Two-mode Rabi model: lowest level of a sector

A doublet (σz = ±1, σ₊ = σ₋† = |↑⟩⟨↓|) couples to untruncated oscillators a and b. In units of a's quantum,
H = a†a + b†b + 0.25σz + 0.6(ab + a†b†)(σ₊ + σ₋).
Enclose the lowest energy E among the states that H connects to |1,0,↓⟩ (one quantum in a, none in b).

Bounds are rounded outwards (lower ones down, upper ones up). Gaps, misses and percentage errors come from the printed numbers.

abσ₊ annihilates |1,0,↓⟩, and a†b†σ₊ and a†b†σ₋ alternately generate |1,0,↓⟩, |2,1,↑⟩, |3,2,↓⟩, |4,3,↑⟩, |5,4,↓⟩, …. In this chain d(n) = ⟨n|H|n⟩ and β(n) = ⟨n−1|H|n⟩², counting sites from 0.
|2j+1,2j,↓⟩: d(2j) = (2j+1) + 2j − 0.25 = 4j + 0.75, β(2j) = 0.36(2j+1)(2j).
|2j+2,2j+1,↑⟩: d(2j+1) = (2j+2) + (2j+1) + 0.25 = 4j + 3.25, β(2j+1) = 0.36(2j+2)(2j+1).
Thus d = 0.75, 3.25, 4.75, 7.25, 8.75, 11.25, 12.75, 15.25, … and β = 0, 0.72, 2.16, 4.32, 7.2, 10.8, 15.12, 20.16, ….

For any weight q > 0, a link can lower the energy by at most qψ(n)² + (β/q)ψ(n−1)², by a completed square. So H ≥ diag R, with R(n) = d(n) − q(n) − β(n+1)/q(n+1) and q(0) = 0. The weights q(2j) = 2j+1 and q(2j+1) = 2j+2 give, for n ≥ 1,
R(2j) = 4j + 0.75 − (2j+1) − 0.36(2j+1) = 1.28j − 0.61,
R(2j+1) = 4j + 3.25 − (2j+2) − 0.36(2j+2) = 1.28j + 0.53.
So R = 0.39, 0.53, 0.67, 1.81, 1.95, … and E ≥ R(0) = 0.39.

Now keep sites 0 to 5 exact. For the tail, q(2j) = 1.25(2j+1) and q(2j+1) = 1.25(2j+2) give, for n ≥ 1,
R(2j) = 4j + 0.75 − 1.25(2j+1) − 0.288(2j+1) = 0.924j − 0.788,
R(2j+1) = 4j + 3.25 − 1.25(2j+2) − 0.288(2j+2) = 0.924j + 0.174.
Beyond site 5, R(n) ≥ R(6) = 1.984 ≥ x = 0.424, so there the pivots of H − x, eliminated inwards by p(n) = d(n) − x − β(n+1)/p(n+1), are at least q(n). From q(6) = 8.75, rounding down:
p(5): 10.826 − 15.12/8.75 → 9.098
p(4): 8.326 − 10.8/9.098 → 7.138
p(3): 6.826 − 7.2/7.138 → 5.817
p(2): 4.326 − 4.32/5.817 → 3.583
p(1): 2.826 − 2.16/3.583 → 2.223
p(0): 0.326 − 0.72/2.223 → 0.002
All are positive, so E ≥ 0.424. The state ψ = (50, −19, 8, −3, 1) has Σψ² = 2935 and Σdψ² = 1875 + 1173.25 + 304 + 65.25 + 8.75 = 3426.25, and the links subtract 2(950√0.72 + 152√2.16 + 24√4.32 + 3√7.2) ≥ 2174.8, so ⟨H⟩ ≤ (3426.25 − 2174.8)/2935 ≤ 0.427.

The coupling lowers the level by S = d(0) − E ≈ 0.324. Each row is a separate certificate, whose pivots keep more digits than the worked ones.
last site kept | lower (pivots) | upper (chain cut there) | gap/S | time
1 | 0.13 (tail) | 0.49 | 1.1 | 3 ms
2 | 0.423 | 0.439 | 0.049 | 3 ms
4 | 0.42572 | 0.42621 | 0.0015 | 3 ms
5 | 0.425827 | 0.425898 | 2.2e-4 | 3 ms
7 | 0.4258426 | 0.4258442 | 4.9e-6 | 3 ms
9 | 0.425843005 | 0.425843033 | 8.6e-8 | 4 ms
(tail): set by the least R further out.

The bound 0.39 misses by 11% of S, of which 77% is ⟨R⟩ − R(0) and 23% the dropped squares. Uncertified, ⟨a†a⟩ ≈ 1.18, ⟨b†b⟩ ≈ 0.176 and ⟨σz⟩ ≈ −0.746.

Second-order perturbation theory about site 0 gives 0.75 − 0.72/2.5 ≈ 0.462, which is too high by 11% of S. Fourth order adds (0.72/2.5²)(0.72/2.5 − 2.16/4) ≈ −0.029, and the sum, 0.433, is too high by 2.2% of S. Without the odd links (rotating-wave approximation) the lowest level is the unpaired |1,0,↓⟩, at 0.75, which is too high by 100% of S.

With the couplings scaled by λ, new round weights, and the miss and S taken from each row's upper bound:
λ | bound from the least R | E | its miss/S
0.25 | 0.731250 | [0.731885, 0.731886] | 3.5%
0.5 | 0.67500 | [0.67609, 0.67610] | 1.5%
1.5 | −0.550 | [−0.192, −0.191] | 38%